Quenched free energy of a disordered three-state Potts ladder

Each site of an infinite two-leg ladder has one of three colours. A step adds a rung, with weight u if its colours agree or v if not, times x for each leg along which the colour repeats. Steps are independently of type A with (u, v) = (1, 4), B with (u, v) = (4, 1) or C with (u, v) = (1, 1), equally likely, and x = 2 throughout. Bound γ = lim ⟨ln Z⟩/N = −βf per step.

Bounds are rounded outwards (lower ones down, upper ones up), as are the least and greatest ratios below. Gaps come from the printed numbers.

The state is the last rung, alike or unlike. From the old state (row) to the new (column), the transfer matrices are A = [6 40; 5 44], B = [24 10; 20 11] and C = [6 10; 5 11].

By Jensen, averaging Z itself bounds γ from above: (1/3)A + (1/3)B + (1/3)C = [12 20; 10 22] has the characteristic polynomial λ² − 34λ + 64 and top eigenvalue 32, so γ ≤ 3.4658. Multiplying each type's matrix by some c > 0 only adds ⟨ln c⟩ to γ, but can improve this annealed bound (Morita). Annealing shifts the types' frequencies to 0.500, 0.333 and 0.167, and c = (2, 3, 6) counters that. It gives [120 170; 100 187]/3, with eigenvalue (307 + √72489)/6 ≈ 96.0396, and subtracting (1/3) ln 2 + (1/3) ln 3 + (1/3) ln 6 leaves γ ≤ 3.3703. Such weights on runs of 2 and 3 steps give 3.3701343 and 3.3701340. From below, ln Z is convex in the entries' logarithms, so each entry may be replaced by its geometric mean: [9.52441 15.8740; 7.93701 17.4614] has eigenvalue 25.3984, and γ ≥ 3.2346.

End the product of matrices with the column e = (1, 1), which doesn't change γ. A step M after the k steps W multiplies Z by a weighted mean of the ratios of WMe's components to We's, whatever came earlier. So the mean logarithms of the least and greatest ratio bound γ.
k = 0: Ae = (46, 49): 46 to 49; Be = (34, 31): 31 to 34; Ce = (16, 16): 16. So (1/3) ln 46 + (1/3) ln 31 + (1/3) ln 16 ≤ γ ≤ (1/3) ln 49 + (1/3) ln 34 + (1/3) ln 16, or 3.345 ≤ γ ≤ 3.397.
k = 1: AAe = (2236, 2386): 1118/23 to 2386/49; ABe = (1444, 1534): 1534/49 to 722/23; ACe = (736, 784): 16; BAe = (1594, 1459): 797/17 to 1459/31; BBe = (1126, 1021): 1021/31 to 563/17; BCe = (544, 496): 16; CAe = (766, 769): 383/8 to 769/16; CBe = (514, 511): 511/16 to 257/8; CCe = (256, 256): 16. So 3.3688 ≤ γ ≤ 3.3716.
k = 2: AAAe = (108856, 116164): 48.683 to 48.686; AABe = (70024, 74716): 31.314 to 31.317; AACe = (35776, 38176): 16; ABAe = (67924, 72166): 47.038 to 47.045; ABBe = (47596, 50554): 32.955 to 32.962; ABCe = (23104, 24544): 16; ACAe = (35356, 37666): 48.038 to 48.044; ACBe = (23524, 25054): 31.956 to 31.962; ACCe = (11776, 12544): 16; BAAe = (77524, 70966): 48.634 to 48.641; BABe = (49996, 45754): 31.359 to 31.366; BACe = (25504, 23344): 16; BBAe = (52846, 47929): 46.932 to 46.944; BBBe = (37234, 33751): 33.056 to 33.068; BBCe = (18016, 16336): 16; BCAe = (26074, 23779): 47.930 to 47.942; BCBe = (17446, 15901): 32.058 to 32.070; BCCe = (8704, 7936): 16; CAAe = (37276, 37426): 48.663 to 48.669; CABe = (24004, 24094): 31.331 to 31.337; CACe = (12256, 12304): 16; CBAe = (24154, 24019): 46.992 to 47.004; CBBe = (16966, 16861): 32.996 to 33.008; CBCe = (8224, 8176): 16; CCAe = (12286, 12289): 47.992 to 48.004; CCBe = (8194, 8191): 31.996 to 32.008; CCCe = (4096, 4096): 16. The unrounded ratios give 3.37007 ≤ γ ≤ 3.37021.

Gaps are relative to the plain annealed bound's excess over the last row's midpoint, 0.0957.
k | sequences | γ ≥ | γ ≤ | gap | time
2 | 27 | 3.37007 | 3.37021 | 0.15% | <0.01 s
3 | 81 | 3.3701307 | 3.3701376 | 0.0072% | <0.01 s
4 | 243 | 3.37013382 | 3.37013417 | 0.00037% | <0.01 s
5 | 729 | 3.370133977 | 3.370133996 | 2.0×10⁻⁵% | <0.01 s

The periodic chain ABC = [8164 14940; 8670 15874] grows at 3.3624 per step, below γ. Long pure stretches, with eigenvalues 25 + √561, (35 + √969)/2 and 16, give 3.3855, above γ.